The magnetization curve of the spin-½ Heisenberg chain of linked pentagons

Each cell n ∈ ℤ has spins aₙ, bₙ, cₙ, dₙ and fₙ of length ½ (ħ = 1), and

H = H₀ − h Sᶻ_total, with H₀ = Σₙ [aₙ·bₙ + bₙ·dₙ + dₙ·fₙ + aₙ·cₙ + cₙ·fₙ + 1.5 fₙ·aₙ₊₁].

Bound M, the ground state's Sᶻ per cell, for h ≥ 0.

Bounds on energies, M and h are rounded outwards (lower ones down, upper ones up). Widths come from the printed bounds.

Let e(h) be the ground-state energy per cell. At h = 2.5, the translates of

K = a₂·b₂ + b₂·d₂ + d₂·f₂ + a₂·c₂ + c₂·f₂ + 0.75 f₁·a₂ + 0.75 f₂·a₃ − 1.75 aᶻ₂ − 0.75 aᶻ₃ − 2.5 bᶻ₂ − 2.5 cᶻ₂ − 2.5 dᶻ₂ − 0.75 fᶻ₁ − 1.75 fᶻ₂

add up to H. The lowest sectors of K begin at −3.828 for total Sᶻ = ½ (35 states), −4.939 for 3/2 (21), −4.873 for 5/2 (7) and −4.625 for 7/2 (1). So e(2.5) ≥ −4.939.

Below, L ≤ e comes in the same way from clusters of up to eleven spins, with optimized weights. These are separate certificates, which are not printed, and L(2.5) = −4.891 improves on the bound from K. A matrix-product state with ⟨H₀⟩ ≤ ε and magnetization m (both rounded safely) gives e ≤ U = ε − hm, rounded up. Reversing all spins shows that M ≥ 0 for h > 0. A ground state at h is a trial state at h′, so (h′ − h)M ≤ U(h) − L(h′), and the best h′ on each side gives the last column. A cluster certificate proves M = 2.5 for h > 2.873.

h | ε | m | U | L | proved M
0 | −2.447 | 0 | −2.447 | −2.5 | within ±0.26
0.25 | −2.431 | 0.1246 | −2.4621 | −2.515 | 0 to 0.45
0.5 | −2.3605 | 0.3067 | −2.5138 | −2.573 | 0.02 to 0.68
0.75 | −2.2513 | 0.5 | −2.6263 | −2.683 | 0.22 to 0.90
1 | −1.9497 | 0.8548 | −2.8045 | −2.851 | 0.48 to 1.11
1.25 | −1.6765 | 1.0965 | −3.0471 | −3.081 | 0.78 to 1.38
1.5 | −1.1383 | 1.5 | −3.3883 | −3.392 | 1.22 to 1.51
1.75 | −1.1383 | 1.5 | −3.7633 | −3.7649 | 1.485 to 1.504
2 | −1.1383 | 1.5 | −4.1383 | −4.1395 | 1.493 to 1.506
2.25 | −1.1383 | 1.5 | −4.5133 | −4.5149 | 1.496 to 1.511
2.5 | −1.1383 | 1.5 | −4.8883 | −4.891 | 1.49 to 1.67
2.75 | 0.0579 | 1.9465 | −5.2949 | −5.3036 | 1.61 to 2.33
3 | 1.625 | 2.5 | −5.875 | −5.875 | 2.5

The trial energy −1.1383 − 1.5h exceeds L(1.5) by at most 0.0037 and L(2.5) by at most 0.0027, so 1.5 − 0.0037/(h − 1.5) ≤ M ≤ 1.5 + 0.0027/(2.5 − h) in between. For 1.75 ≤ h ≤ 2.25, this keeps M within 1.485 to 1.511, where 3/2 is 3/5 of saturation. The trial state at h = 1.5 has, averaged over n, ⟨aᶻₙ⟩ = 0.063, ⟨bᶻₙ⟩ = 0.461, ⟨cᶻₙ⟩ = 0.453, ⟨dᶻₙ⟩ = 0.461, ⟨fᶻₙ⟩ = 0.063, ⟨aₙ·bₙ⟩ = −0.116, ⟨bₙ·dₙ⟩ = 0.198, ⟨dₙ·fₙ⟩ = −0.116, ⟨aₙ·cₙ⟩ = −0.086, ⟨cₙ·fₙ⟩ = −0.086 and ⟨fₙ·aₙ₊₁⟩ = −0.622.

At h = 2, the rows 1.75 and 2.5 give (−3.7649 + 4.1383)/0.25 ≤ M ≤ (−4.1383 + 4.891)/0.5. That interval depends on the cluster (a run of sites in the order a₁, b₁, c₁, d₁, f₁, a₂, …) as follows.

best of up to three clusters of each length, by the sum of both L | L(1.75) | L(2.5) | M(2) | width, as a part of saturation | time
a₁…a₂ | −3.958 | −4.915 | 0.72 to 1.56 | 34% | 0.07 s
a₁…b₂ | −3.825 | −4.908 | 1.25 to 1.54 | 12% | 0.1 s
a₁…c₂ | −3.7726 | −4.901 | 1.462 to 1.526 | 2.6% | 0.2 s
c₁…a₃ | −3.7726 | −4.8948 | 1.462 to 1.513 | 2.0% | 0.2 s
a₁…f₂ | −3.7667 | −4.897 | 1.486 to 1.518 | 1.3% | 0.4 s
first table (up to 11 spins) | −3.7649 | −4.891 | 1.493 to 1.506 | 0.52% | 1 s

The rounded table can't prove an exactly flat plateau, but it limits how wide one can be. A state of magnetization M has ⟨H₀⟩ ≥ L + hM for every row of the first table. To be a ground state it must lie at or below every trial energy, which is possible only between the fields listed here for chosen values of M.

M | ⟨H₀⟩ ≥ | lowest h | highest h
1/2 | −2.308 | (−2.308 + 2.431)/(0.5 − 0.1246) ≥ 0.32 | (−1.9497 + 2.308)/(0.8548 − 0.5) ≤ 1.01
3/2 | −1.1395 | (−1.1395 + 1.6765)/(1.5 − 1.0965) ≥ 1.33 | (0.0579 + 1.1395)/(1.9465 − 1.5) ≤ 2.69